Density-matrix conditions for an open chain of 9 sites in the Hubbard model

The nine sites have one orbital each, and the eight bonds are 1–2–…–9. The Hamiltonian is H = −t Σ hᵢⱼ + U Σ nᵢ↑nᵢ↓, where hᵢⱼ = Σσ (c†ᵢσ cⱼσ + h.c.) hops along a bond. Here t = 1 and U = 4, so energies are in units of t.

We bound E₀, the lowest energy of this finite lattice model with nine electrons and any spin, by minimizing ⟨H⟩ under conditions that every two-electron density matrix obeys. The dual solutions are verified in interval arithmetic.

Bounds are rounded outwards (lower ones down, upper ones up). Gaps, gains and their percentages come from the printed numbers.

The one-electron levels are ±1.902, ±1.618, ±1.176, ±0.618 and 0, so nine free electrons leave an open shell, with one in the orbital at 0. The best determinant found gives E₀ ≤ −3.779 and a Lanczos vector of spin 1/2 over 15,876 determinants gives E₀ ≤ −4.742, a correlation energy of 0.963.

Averaged over spin rotations and the symmetry (1↔9, 2↔8, 3↔7, 4↔6), the one- and two-electron density matrices have 906 distinct entries, which fix ⟨H⟩ and are tied by ⟨Σnᵢ⟩ = 9 and ⟨c†c(Σnᵢ − 9)⟩ = 0. Condition D asks for ⟨A†A⟩ ≥ 0 for every combination A of products cc, which gives blocks of 45 singlet and 36 triplet pairs. Alone, it lets all 36 electron pairs take the ground state of two electrons with the one-body terms divided by 8. That energy is at least −0.4414 for a singlet and −0.4401 for a triplet, so E₀ ≥ 36×(−0.4414) = −15.8904. This puts 6.74 electrons in one orbital.

Q does the same for c†c†, and G for c†c less a constant, with 81 charge and 81 spin operators. T1 and T2 ask for ⟨A†A + AA†⟩ ≥ 0 with A made of ccc or of c†cc, in which three-electron terms cancel. Here their terms lie on at most two sites or on one of the 7 connected triples. Symmetry splits the blocks further.

conditions | largest block | seconds | E₀ ≥ | gap/correlation energy
DQ | 25 | 0.4 | −7.010 | 236%
DG | 41 | 0.9 | −5.150 | 42%
DQG | 41 | 1.1 | −5.101 | 37%
DQG + T1 | 43 | 1.4 | −4.973 | 24%
DQG + T2 terms within a bond | 41 | 1.1 | −5.101 | 37%
DQG + T2 terms on any two sites | 113 | 1.9 | −4.887 | 15%
DQG + T1 + T2 | 134 | 2.7 | −4.847 | 11%
DQG at Sᶻ = ½, without the spin average | 81 | 16 | −5.011 | 28%

The optima found violate the missing conditions by these lowest eigenvalues, for A with a unit vector of coefficients over distinct products of spin orbitals.

optimum | Q (singlet, triplet) | G (charge, spin) | T1 (spin ½, 3/2) | T2 (spin ½, 3/2)
D | −3.3, −3.3 | −12, −24 | −2.5, −1.4 | −11, −9.7
DQ | imposed | −0.53, −0.53 | −0.11, −0.066 | −0.58, −0.56
DG | −0.068, −0.012 | imposed | −0.028, −0.019 | −0.042, −0.041
DQG | imposed | imposed | −0.019, −0.017 | −0.043, −0.042
DQG + T1 | imposed | imposed | imposed | −0.026, −0.041

A most violated T2 operator at the DQG optimum has 27%, 69% and 4% of its weight on one, two and three sites. Of the 0.254 that T1 and T2 gain together, T1 alone brings 50% and T2 within bonds 0%. Taking one block out of DQG lowers its unrounded bound by 0.270 for G's spin block, 0.106 for G's charge block, 0.042 for D's singlets and 0.042 for Q's singlets, and by under 0.001 for D's triplets or Q's triplets. Some of the uncertified optimal moments compare with the symmetry-averaged trial state's as follows.

moment | DQ | DQG | all five | trial state
⟨n₁↑n₁↓⟩ | 0.048 | 0.063 | 0.068 | 0.069
⟨n₂↑n₂↓⟩ | 0.057 | 0.095 | 0.100 | 0.100
⟨n₃↑n₃↓⟩ | 0.051 | 0.086 | 0.093 | 0.095
⟨n₄↑n₄↓⟩ | 0.060 | 0.095 | 0.100 | 0.102
⟨n₅↑n₅↓⟩ | 0.052 | 0.088 | 0.096 | 0.096
⟨h₁₂⟩ | 1.449 | 1.181 | 1.204 | 1.230
⟨h₂₃⟩ | 0.820 | 0.888 | 0.847 | 0.805
⟨h₃₄⟩ | 1.179 | 1.040 | 1.045 | 1.050
⟨h₄₅⟩ | 1.018 | 0.975 | 0.963 | 0.938
⟨S₁·S₂⟩ | −1.153 | −0.496 | −0.480 | −0.499
⟨S₂·S₃⟩ | −0.463 | −0.280 | −0.255 | −0.228
⟨S₃·S₄⟩ | −0.821 | −0.377 | −0.363 | −0.368
⟨S₄·S₅⟩ | −0.643 | −0.336 | −0.314 | −0.301
natural occupation 4 | 1.808 | 1.592 | 1.582 | 1.576
natural occupation 5 | 1.000 | 1.000 | 0.997 | 1.000
natural occupation 6 | 0.192 | 0.408 | 0.419 | 0.424

As the electron number N varies, the first three rungs give these lower bounds.

N | best determinant | trial spin | E₀ ≤ | DQ | DG | DQG | last gap/correlation energy
5 | −5.905 | 1/2 | −6.607 | −7.383 | −6.779 | −6.749 | 20%
6 | −5.828 | 0 | −6.868 | −8.117 | −7.139 | −7.074 | 20%
7 | −5.352 | 1/2 | −6.564 | −8.375 | −7.098 | −6.958 | 33%
8 | −4.604 | 0 | −5.932 | −8.169 | −6.524 | −6.382 | 34%
9 | −3.779 | 1/2 | −4.742 | −7.010 | −5.150 | −5.101 | 37%
10 | −0.604 | 0 | −1.932 | −4.169 | −2.865 | −2.382 | 34%
11 | 2.648 | 1/2 | 1.436 | −0.375 | 0.048 | 1.042 | 33%